The terms of spin 1 of g¹⁴ with contact repulsion: a test of Hund's first rule by pair counting

14 spin-½ fermions occupy the 18 states of one l = 4 shell, without spin–orbit coupling. With n_λ the number of pairs of orbital angular momentum λ,
H = 100 n₀ + 26 n₂ + 16 n₄ + 14 n₆ + 20 n₈,
scaled and rounded from a contact repulsion. Bound E, the lowest of the 50 terms of spin 1, and compare it with the term that Hund's rules pick.

Bounds are rounded outwards (lower ones down, upper ones up), and the distance to Hund's term up. Gaps and percentages come from the printed numbers.

Hund's term ⁵N occurs once and contains the determinant with m = 4, …, −4 up and m = 4, 3, 2, 1, 0 down. That has n₀ = 5/9, n₁ = 5, n₂ = 25/9, n₃ ≈ 12.17, n₄ = 5, n₅ ≈ 20.02, n₆ = 65/9, n₇ ≈ 28.81 and n₈ = 85/9, so, from the unrounded numbers, E(⁵N) ≈ 497.778. Likewise m = 4, 3, 2, 1, 0, −1, −2, −3 up and m = 4, 3, 2, 1, 0, −1 down is a ³R state with n₀ = 5/9, n₁ = 5, n₂ = 25/9, n₃ = 35/3, n₄ = 5, n₅ = 742/39, n₆ = 337/45, n₇ = 368/13 and n₈ = 503/45, so E ≤ 536.18.

Minimizing ⟨H⟩ over mean n_λ ≥ 0, under conditions that every state obeys, bounds E from below. Of the 91 pairs, spin 1 makes Y = n₁ + n₃ + n₅ + n₇ = S(S + 1)/2 + 3·14·12/8 = 64 triplets. So E ≥ 378.00, at n₁ = 64 and n₆ = 27. The squares of the charge and spin multipoles of rank k ≤ 8 can't be negative: G_k = 14 + 2 Σ R_k n_λ ≥ 0 and G′_k = 42 + 2 (Σ_(λ odd) − 3 Σ_(λ even)) R_k n_λ ≥ 0, with the 6j symbol R_k = 9(−1)^λ{4 4 λ; 4 4 k}. The four holes form pairs too. In a channel of w = 2λ + 1 (singlet) or 3(2λ + 1) (triplet) states, reordering the operators counts h_λ = n_λ + w(1 − 2·14/18) ≥ 0 of them, so n₀ ≥ 5/9, n₁ ≥ 5, n₂ ≥ 25/9, n₃ ≥ 35/3, n₄ ≥ 5, n₅ ≥ 55/3, n₆ ≥ 65/9, n₇ ≥ 25 and n₈ ≥ 85/9. With v particles unpaired (the seniority), the quasi-spin Casimir gives n₀ = (14 − v)(6 − v)/36. The levels divide into 4 with v = 2 and 46 with v = 4, so n₀ ≤ 4/3.

Each step imposes the violated condition that raises the bound most. Only the closest runners-up are named.
1. Imposing n₈ ≥ 85/9 gives E ≥ 434.66, at n₁ = 64, n₆ = 158/9 and n₈ = 85/9. In its place, n₀ ≥ 5/9 would give 425.77, n₂ ≥ 25/9 would give 411.33 and n₄ ≥ 5 would give 388.00.
2. Imposing n₀ ≥ 5/9 gives E ≥ 482.44, at n₀ = 5/9, n₁ = 64, n₆ = 17 and n₈ = 85/9. In its place, n₂ ≥ 25/9 would give 468.00, n₄ ≥ 5 would give 444.66 and n₃ ≥ 35/3 would give no gain.
3. Imposing n₂ ≥ 25/9 gives E ≥ 515.77, at n₀ = 5/9, n₁ = 64, n₂ = 25/9, n₆ = 128/9 and n₈ = 85/9. In its place, n₄ ≥ 5 would give 492.44.
4. Imposing n₄ ≥ 5 gives E ≥ 525.77, at n₀ = 5/9, n₁ = 64, n₂ = 25/9, n₄ = 5, n₆ = 83/9 and n₈ = 85/9. In its place, n₃ ≥ 35/3 would give no gain.
5. Imposing n₃ ≥ 35/3 gains nothing, but moves the minimum to n₀ = 5/9, n₁ = 157/3, n₂ = 25/9, n₃ = 35/3, n₄ = 5, n₆ = 83/9 and n₈ = 85/9.
6. Imposing n₅ ≥ 55/3 gains nothing, but moves the minimum to n₀ = 5/9, n₁ = 34, n₂ = 25/9, n₃ = 35/3, n₄ = 5, n₅ = 55/3, n₆ = 83/9 and n₈ = 85/9.
7. Imposing n₇ ≥ 25 gains nothing, but moves the minimum to n₀ = 5/9, n₁ = 9, n₂ = 25/9, n₃ = 35/3, n₄ = 5, n₅ = 55/3, n₆ = 83/9, n₇ = 25 and n₈ = 85/9.
8. G₁ = 14 − (20 n₀ + 19 n₁ + 17 n₂ + 14 n₃ + 10 n₄ + 5 n₅ − n₆ − 8 n₇ − 16 n₈)/10 is −3.4 there. Imposing G₁ ≥ 0 gains nothing, but moves the minimum to n₀ = 5/9, n₁ = 11/5, n₂ = 25/9, n₃ = 277/15, n₄ = 5, n₅ = 55/3, n₆ = 83/9, n₇ = 25 and n₈ = 85/9.
9. Imposing n₁ ≥ 5 gains nothing, but moves the minimum to n₀ = 5/9, n₁ = 5, n₂ = 25/9, n₃ = 127/9, n₄ = 5, n₅ = 179/9, n₆ = 83/9, n₇ = 25 and n₈ = 85/9.
Now all 26 hold. The linear program's multipliers give a certificate, in which no term after the first is negative in this sector. Using Σ n_λ = 91,
H = 4732/9 + 6 h₈ + 86 h₀ + 12 h₂ + 2 h₄ − 14 (Y − 64) ≥ 4732/9.

The best S = 1 vector in 62 determinants, with n_λ ≈ 0.56, 5.72, 2.78, 12.69, 5.14, 19.91, 9.08, 25.68, 9.45, gives E ≤ 526.08. Its excess of 0.31 over 525.77 comes from the certificate's terms (multiplier times value in the unrounded state), led by 2·0.141 for h₄ (91%) and 12·0.00101 for h₂ (4%). The other 5% is rounding and smaller terms. The linear program (4 ms) leaves a gap of 1.1% of 28.31, that vector's distance to ⁵N. For O cubic in the fermion operators, O†O + OO† ≥ 0 has no three-body part. These T1 and T2 conditions (0.1 s) don't change the figure.
So 27.99 ≤ E − E(⁵N) ≤ 28.31. The terms of spin 1 obey Hund's first rule, as is proved from step 3 on.

Lower and upper bounds on the lowest term of each spin, measured from ⁵N:
S | how many | linear program | + T1, T2 | at most
2 | 12 | 0.00 | 0.00 | 0.00
1 | 50 | 27.99 | 27.99 | 28.31
0 | 42 | 41.99 | 41.99 | 42.90
The ground state has S = 2, and a change of spin costs at least 27.99.